Ground state of 5 logarithmic charges on the interval (−1, 1) beside 3 fixed charges

5 classical unit charges move on the interval (−1, 1), with the pair energy −ln|x − x′|. Each also has the energy U(x) = −ln|x + 1| − 5 ln|x| − 2 ln|x − 1|, from a charge 1 fixed at −1, a charge 5 fixed at 0 and a charge 2 fixed at 1. Find the lowest energy E₀, and how many charges lie on each side of 0.

Bounds, including the cost of any other n, are rounded outwards (lower ones down, upper ones up). Gaps come from the printed bounds.

With the order fixed, and the number n of charges left of 0, every term is convex, so the energy lies above its tangent plane and a stationary point is that sector's minimum. Following Stieltjes, let y = Π(x − x_i). The force on x_i from the other mobile charges is y″/(2y′), and must equal U′ = −1/(x + 1) − 5/x − 2/(x − 1). So (x³ − x)y″ + (16x² + 2x − 10)y′ vanishes at all 5 zeros of y, and is a multiple of y. The leading power fixes the factor as 100x + λ, with λ still free.

Moving 100xy to the left leaves a tridiagonal eigenvalue problem for λ:
1 ↦ −100x
x ↦ −84x² + 2x − 10
x² ↦ −66x³ + 4x² − 22x
x³ ↦ −46x⁴ + 6x³ − 36x²
x⁴ ↦ −24x⁵ + 8x⁴ − 52x³
x⁵ ↦ 10x⁵ − 70x⁴
The leading minors of λ minus this matrix, by the three-term recursion, are
λ
λ² − 2λ − 1000
λ³ − 6λ² − 2840λ + 4000
λ⁴ − 12λ³ − 5180λ² + 25792λ + 2352000
λ⁵ − 20λ⁴ − 7476λ³ + 81584λ² + 8938944λ − 28384000
λ⁶ − 30λ⁵ − 8956λ⁴ + 176504λ³ + 16825504λ² − 161104000λ − 3667520000

The last has 6 real roots. Each gives a y with a different n, as isolating its zeros in interval arithmetic shows, so every sector is covered. Σx and E use the unrounded zeros.
λ | Σx | zeros | n | E, at least
−76.409 | −3.6 | −0.964, −0.88, −0.755, −0.595, −0.406 | 5 | 26.5088
−43.535 | −2.231 | −0.956, −0.856, −0.704, −0.503, 0.79 | 4 | 19.7175
−11.515 | −0.896 | −0.946, −0.82, −0.621, 0.643, 0.848 | 3 | 17.346067
20.488 | 0.437 | −0.929, −0.755, 0.518, 0.723, 0.879 | 2 | 19.2237
53.314 | 1.805 | −0.892, 0.416, 0.609, 0.772, 0.9 | 1 | 25.4264
87.656 | 3.236 | 0.336, 0.51, 0.669, 0.806, 0.915 | 0 | 36.2808
Each sector attains its E, so 17.346067 ≤ E₀ ≤ 17.346068, with n = 3. Any other n costs at least 1.8 more. For n = 3, y ≈ x⁵ + 0.8965x⁴ − 1.141x³ − 1.009x² + 0.3028x + 0.2629.

Cluster bounds, for comparison. Averaging over all subsets of m charges, E is 20/(m(m − 1)) times the mean energy of a subset in the weaker field tU, with t = (m − 1)/4. The same equation gives a subset's minimum. The last column is the gap per pair, relative to the unit coupling.
m | t | best positions | minimum | factor | lower bound | gap
2 | 1/4 | −0.89, 0.785 | 0.78968 | 10 | 7.896 | 95%
3 | 1/2 | −0.933, −0.658, 0.788 | 4.17860 | 10/3 | 13.928 | 34%
4 | 3/4 | −0.93, −0.721, 0.611, 0.852 | 9.79890 | 5/3 | 16.331 | 10%